Beyond T2 with three-electron density matrices: NiF₆²⁻, (10e, 8o)

The model geometry is Oh, with these bond lengths in Å: each Ni–F 1.78. H is the Coulomb Hamiltonian of 10 electrons in the 8 natural orbitals of a ¹Ag CASSCF/def2-SVP solution, with 37 inner orbitals (10 ag, 2 b₁g, 2 b₂g, 2 b₃g, 7 b₁u, 7 b₂u, 7 b₃u) kept full. This finite model is defined by its integrals in double precision, and its lower bounds say nothing about the continuum.

Orbitals (D2h labels; main atomic weights; outer means beyond the valence shells):
1 (b₁g), 2 (b₃g), 3 (b₂g): Ni 3d
4 (ag): σ(Ni–F); F1/F3/F4/F6 2p 63%, Ni 3d 37%
5 (ag): σ(Ni–F2, Ni–F5); F2/F5 2p 46%, Ni 3d 37%
6 (ag): σ*(Ni–F2, Ni–F5); Ni 3d 60%, F2/F5 2p 24%
7 (ag): σ*(Ni–F); Ni 3d 60%, F1/F3/F4/F6 2p 36%
8 (ag): outer

The determinant Φ with occupations |22222000⟩ lies at −2102.5526 hartree. E is H's lowest singlet eigenvalue, in millihartree (mEh) from there, and −E will be called the correlation energy. How much of the gap that the two-electron conditions leave do the four three-electron conditions close, and which of them matter?

Energy bounds are rounded outwards (lower ones down, upper ones up). The gaps and percentages that follow come from the printed numbers, except the last sentence's shares, which are rounded to add up to 100%.

⟨H⟩ is linear in the one- and two-electron density matrices (the moments), so its minimum under conditions that every state obeys is a lower bound, here certified in interval arithmetic. The minimizing moments are called the optimum. With annihilators a, occupations n = a†a and their total N, ⟨B†B⟩ ≥ 0 for any linear combination B of monomials aa (D), a†a† (Q) or a†a (G). For aaa (T1) or a†aa (T2), the three-electron terms cancel in ⟨B†B + BB†⟩ ≥ 0. The moments are spin-invariant, and obey the sum rules ⟨X(N − 10)⟩ = ⟨XS_z⟩ = 0 for X = 1 or a†a.

Full CI (336 ¹Ag functions) gives a state Ψ with the leading weights |22222000⟩ 0.891, |22211110⟩ 0.032, |22220200⟩ 0.026, |22202020⟩ 0.024, |22022200⟩ 0.0036, |22210210⟩ 0.0030. Ψ proves E ≤ −117.6238 and is numerically exact, so a lower bound's gap to that is its own slack. With two-electron moments alone:
conditions | E ≥ | gap | gap over −E | seconds
DQG | −129.84 | 12.2162 | 10% | 0.1
DQG+T1 | −127.70 | 10.0762 | 8.6% | 0.3
DQG+T1+T2 | −119.108 | 1.4842 | 1.3% | 2.3

T1 and T2 each ask only that a sum of two squares be positive. With three-electron moments as further unknowns, each square can be held positive alone: ⟨B†B⟩ ≥ 0 for B of type aaa (D3) and a†a†a† (Q3), which add up to T1, and a†aa (E3) and a†a†a (F3), which add up to T2. The sum rules, now also with X = a†a†aa, tie the 120 electron triples to the 45 pairs. The unknowns grow from 370 to 4,558, and the new conditions are matrices of these sizes, by spatial symmetry.
operators | ag | b₁g | b₂g | b₃g
D3, Q3, spin 1/2 | 57 | 37 | 37 | 37
D3, Q3, spin 3/2 | 11 | 15 | 15 | 15
E3, F3, spin 1/2 | 176 | 112 | 112 | 112
E3, F3, spin 3/2 | 68 | 52 | 52 | 52

Each line below adds some of them to DQG+T1+T2. An eigenvalue is the least value of a condition's mean square over B with coefficients of norm 1, and the last column has those below −10⁻⁵ of the conditions left out, at the optimum found. That optimum is uncertified. Its three-electron moments do not enter ⟨H⟩ and need not be unique, so one violated inequality can sometimes be mended at no cost, even where the whole condition cannot.
added | E ≥ | gap over −E | share of the DQG+T1+T2 gap closed | seconds | eigenvalues
D3 and Q3 | −118.983 | 1.2% | 8.4% | 85 | E3 −0.0072, F3 −0.0085
E3 | −118.870 | 1.1% | 16% | 136 | Q3 −0.0037, F3 −0.0058
F3 | −117.6579 | 0.029% | 98% | 104 | D3 −0.00003, Q3 −0.00001, E3 −0.00009
E3 and F3 | −117.6427 | 0.016% | 99% | 204 | –
all four | −117.6387 | 0.013% | 99% | 444 | –

With D3 and Q3, the optimum violates F3, for example on orbitals 3 [Ni 3d] and 7 [σ*(Ni–F)]. For B = a†₃↑a†₇↑a₃↓, B†B = (1−n₃↑)n₃↓(1−n₇↑) = n₃↓ − n₃↑n₃↓ − n₃↓n₇↑ + n₃↑n₃↓n₇↑ has the rounded mean 0.0000 in Ψ, but −0.0003 in that optimum. T2 lets this pass, because the optimum's ⟨BB†⟩ is about 0.00080, which makes up for it. Imposing this inequality alone gives E ≥ −118.970, closing 1.0% of the gap of that rung.

With E3, the optimum violates F3, for example on orbitals 3 [Ni 3d], 4 [σ(Ni–F)] and 5 [σ(Ni–F2, Ni–F5)]. Take B₁ = a†₃↑a†₄↑a₅↓ and B₂ = a†₃↑a†₅↑a₄↓.
rounded mean of | Ψ | optimum
B₁†B₁ = (1−n₃↑)(1−n₄↑)n₅↓ = n₅↓ − n₃↑n₅↓ − n₄↑n₅↓ + n₃↑n₄↑n₅↓ | 0.0005 | 0.0003
B₂†B₂ = (1−n₃↑)n₄↓(1−n₅↑) | 0.0001 | 0.0000
B₁†B₂ = −(1−n₃↑)a†₅↑a†₅↓a₄↓a₄↑ | −0.0002 | −0.0007
In the last column B₂ has a mean square of about zero, which by Cauchy–Schwarz leaves no room for such a cross term. For B = B₁ + B₂, ⟨B†B⟩ = 0.0003 + 0.0000 − 2×0.0007 = −0.0011, against 0.0002 in Ψ. T2 lets this pass, because the optimum's ⟨BB†⟩ is about 0.056, which makes up for it. Imposing this 2×2 block alone gains next to nothing.

The optima can be compared with Ψ. In this selection, n with no arrow counts both spins, and S is an orbital's spin.
rounded mean of | Ψ | all four | DQG+T1+T2 | DQG
n₁, n₂, n₃ | 1.989 | 1.989 | 1.986 | 1.975
n₄ | 1.906 | 1.906 | 1.902 | 1.889
n₅ | 1.901 | 1.901 | 1.897 | 1.886
n₆ | 0.115 | 0.115 | 0.123 | 0.152
n₇ | 0.111 | 0.111 | 0.119 | 0.146
n₈ | 0.001 | 0.001 | 0.001 | 0.003
a†₆↑a†₆↓a₅↓a₅↑ | −0.157 | −0.157 | −0.157 | −0.179
a†₇↑a†₇↓a₄↓a₄↑ | −0.151 | −0.151 | −0.152 | −0.176
a†₆↑a†₆↓a₃↓a₃↑ | −0.060 | −0.060 | −0.065 | −0.101
S₄·S₇ | −0.024 | −0.024 | −0.024 | −0.018
S₅·S₆ | −0.024 | −0.024 | −0.024 | −0.017

So −117.6387 ≤ E ≤ −117.6238. The three-electron conditions divide the gap by about 1.4842/0.0149 = 100, for 193 times the run time. What is left is the sum of the certificate's squares in Ψ. In the one found, before rounding, F3 holds 77%, E3 holds 16% and Q3 holds 7%.